One hole at infinite repulsion on a graph of eight sites and twelve bonds

Seven electrons, at most one to a site, move with the hopping T for each spin, whose one-particle matrix is also called T. For this Hamiltonian H, enclose the lowest eigenvalue E₀, and compare it with the fully polarized states, for
  (a) T = (c₁†c₂ + 3c₁†c₃ + 3c₁†c₄ + 3c₂†c₃ + 3c₂†c₄ + c₃†c₅ + 2c₄†c₆ + 3c₅†c₇ + 3c₅†c₈ + 3c₆†c₇ + 3c₆†c₈ + c₇†c₈ + h.c.)
  (b) T = (c₁†c₂ + 3c₁†c₃ + 3c₁†c₄ + 3c₂†c₃ + 3c₂†c₄ + c₃†c₅ + c₄†c₆ + 3c₅†c₇ + 3c₅†c₈ + 3c₆†c₇ + 3c₆†c₈ + c₇†c₈ + h.c.)
  (c) T = (2c₁†c₂ + 2c₁†c₃ + 3c₁†c₄ + 3c₂†c₃ + 2c₂†c₄ + 3c₃†c₅ + 3c₄†c₆ + c₅†c₇ + c₅†c₈ + c₆†c₇ + c₆†c₈ + 2c₇†c₈ + h.c.)
  (d) T = (c₁†c₂ + 2c₁†c₃ + c₁†c₄ + 2c₂†c₃ + 2c₂†c₄ + c₃†c₅ + c₄†c₆ + 2c₅†c₇ + 2c₅†c₈ + c₆†c₇ + 2c₆†c₈ + c₇†c₈ + h.c.)

Bounds are rounded outwards (lower ones down, upper ones up). Percentages come from the rounded numbers as printed.

(a) Split a state by the hole's site. Each hop maps one part unitarily onto another, so by Cauchy–Schwarz the energy is at least that of one particle whose amplitudes are the parts' norms, with every hopping negative (Nagaoka). For a positive vector, the least ratio of image to vector bounds that matrix from below. The negative hoppings map (22, 22, 21, 25, 21, 25, 22, 22) to (−160, −160, −153, −182, −153, −182, −160, −160), so E₀ ≥ −51/7 ≥ −7.2858.

Among polarized electrons the hole moves with −T. Here −T already has only negative hoppings, so a polarized state is a ground state. The amplitudes (6, 6, 6, 7, 6, 7, 6, 6) go to (−45, −45, −42, −50, −42, −50, −45, −45), and ⟨H⟩ = −2284/314 = −1142/157 ≤ −7.2738.

Hence −7.2858 ≤ E₀ ≤ −7.2738, a gap of 0.16% of the trial energy's depth below the spectrum's mean (at 0). Numerically (uncertified) E₀ ≈ −7.2778, so the lower bound has 67% of the slack.

(b) The negative hoppings map (1, 1, 1, 1, 1, 1, 1, 1) to (−7, −7, −7, −7, −7, −7, −7, −7), so E₀ ≥ −7.

Here −T already has only negative hoppings, so a polarized state is a ground state. The amplitudes (1, 1, 1, 1, 1, 1, 1, 1) go to (−7, −7, −7, −7, −7, −7, −7, −7), and ⟨H⟩ = −56/8 = −7. The bounds meet, so E₀ = −7.

(c) The negative hoppings map (24, 24, 23, 23, 12, 12, 6, 6) to (−163, −163, −156, −156, −81, −81, −36, −36), so E₀ ≥ −163/24 ≥ −6.7917.

Here −T already has only negative hoppings, so a polarized state is a ground state. The amplitudes (4, 4, 4, 4, 2, 2, 1, 1) go to (−28, −28, −26, −26, −14, −14, −6, −6), and ⟨H⟩ = −500/74 = −250/37 ≤ −6.7567.

Hence −6.7917 ≤ E₀ ≤ −6.7567, a gap of 0.52% of the trial energy's depth below the spectrum's mean (at 0). Numerically E₀ ≈ −6.7652, so the lower bound has 76% of the slack.

(d) The negative hoppings map (18, 21, 22, 17, 22, 17, 18, 21) to (−82, −96, −100, −77, −100, −77, −82, −96), so E₀ ≥ −32/7 ≥ −4.5715.

Here −T already has only negative hoppings, so a polarized state is a ground state. The amplitudes (4, 5, 5, 4, 5, 4, 4, 5) go to (−19, −22, −23, −18, −23, −18, −19, −22), and ⟨H⟩ = −746/164 = −373/82 ≤ −4.5487.

Hence −4.5715 ≤ E₀ ≤ −4.5487, a gap of 0.50% of the trial energy's depth below the spectrum's mean (at 0). Numerically E₀ ≈ −4.5520, so the lower bound has 86% of the slack.